When do the charges 5 and −6 bind the state (1,1,0)?

An electron in ℝ³ has H = −½Δ − 5/r_A + 6/r_B in atomic units, with A and B fixed R apart. In ξ = (r_A+r_B)/R and η = (r_B−r_A)/R, that state has axial angular momentum m = 0, one node in ξ and one node in η. We enclose the critical distance R* beyond which its energy E is negative.

Bounds are rounded outwards (lower ones down, upper ones up). Gaps and percentages come from the printed bounds, and the last table's shares are rounded down.

Far apart it is A's n = 3 parabolic state with n₁ = 1 and n₂ = 1, and E ≈ −25/18 + 6/R, whose first two terms cancel at R = 4.32. By scaling, a level once bound stays so as R grows. At zero energy, 2r_Ar_B·H splits into X = −∂(ξ²−1)∂ + Rξ and Y = −∂(1−η²)∂ − 11Rη. The state is bound exactly when X's second eigenvalue α and Y's second β have α + β < 0.
Put κ² = 2R and x = κ(ξ−1). Expand in Laguerre functions, f = e^(−x/2) Σ cₖLₖ(x). X is the diagonal κ(2k+1) + κ²/2 + ¼, plus D†D with D = x d/dx + ½. D†D is a sum of squares, Σ ¼[k·cₖ₋₁ − (k+1)cₖ₊₁]². On series Σ (2l+1)uₗPₗ(η) of Legendre polynomials, Y has the form Σ [(2l+1)(l²+l−11R)uₗ² + 11R(l+1)(uₗ−uₗ₊₁)²]. Dropping squares lowers every eigenvalue, setting coefficients to zero raises it, and the negative pivots of Gaussian elimination count a form's negative eigenvalues. Forms are shown rounded, but their pivots come from the exact ones.

Take κ = 2.5, so R = 3.125, and drop the squares that reach k ≥ 4 or l ≥ 9. X − 11.5 leaves a tail ≥ 14.3 and
−5.625c₀² − 0.625c₁² + 4.375c₂² + 9.375c₃² + 0.25c₁² + 0.25(c₀ − 2c₂)² + 0.25(2c₁ − 3c₃)²,
with the pivots −5.38 (c₀), 0.625 (c₁), 5.42 (c₂), 8.03 (c₃), so α ≥ 11.5. Y + 11.5 leaves a tail ≥ 67.1 and this matrix:
l | diagonal | to l+1 | pivot
0 | 11.5 | −34.38 | 11.5
1 | 40.5 | −68.75 | −62.3
2 | 87.5 | −103.1 | 163
3 | 164.5 | −137.5 | 99.4
4 | 283.5 | −171.9 | 93.3
5 | 456.5 | −206.3 | 140
6 | 695.5 | −240.6 | 392
7 | 1013 | −275 | 865
8 | 1110 | – | 1023
With one negative pivot, β ≥ −11.5, so R* ≥ 3.125.

Take κ = 2.6, so R = 3.38, and zero the coefficients with k ≥ 4 or l ≥ 9. X − 12.7 leaves the form
−6.47c₀² − 1.27c₁² + 3.93c₂² + 9.13c₃² + 0.25c₁² + 0.25(c₀ − 2c₂)² + 0.25(2c₁ − 3c₃)² + 0.25(3c₂)² + 0.25(4c₃)²,
with the pivots −6.22 (c₀), −0.0200 (c₁), 7.22 (c₂), 128 (c₃), so α < 12.7. Y + 12.7 leaves this matrix:
l | diagonal | to l+1 | pivot
0 | 12.7 | −37.18 | 12.7
1 | 44.1 | −74.36 | −64.7
2 | 93.5 | −111.5 | 179
3 | 172.9 | −148.7 | 103
4 | 294.3 | −185.9 | 80.3
5 | 469.7 | −223.1 | 39.4
6 | 711.1 | −260.3 | −553
7 | 1031 | −297.4 | 1153
8 | 1440 | – | 1363
With 2 negative pivots, β < −12.7, so R* < 3.38.

With R tuned, longer cuts close in on R*:
Laguerre terms | Legendre terms | R* ≥ | R* < | gap/R* | time
3 | 3 | 1.82 | none | – | 4 ms
3 | 5 | 2.60 | 3.81 | 37% | 5 ms
3 | 7 | 3.10 | 3.35 | 7.6% | 5 ms
4 | 9 | 3.298 | 3.310 | 0.36% | 6 ms
6 | 9 | 3.30692 | 3.30762 | 0.021% | 8 ms
9 | 11 | 3.307466 | 3.307503 | 0.0011% | 10 ms
13 | 11 | 3.30749506 | 3.30749547 | 1.2×10⁻⁵% | 10 ms
The estimate 4.32 was 31% too large.

Past 3.31, separation at E < 0 encloses the energy:
R | E | share of −25/18, at least | large-R series
3.6 | [−0.0532, −0.0531] | 3.8% | 0.278
4.3 | [−0.188, −0.187] | 13% | 0.00646
5.3 | [−0.358, −0.357] | 25% | −0.257
6.6 | [−0.531, −0.530] | 38% | −0.480
9.9 | [−0.797, −0.796] | 57% | −0.783
17 | [−1.04, −1.03] | 74% | −1.04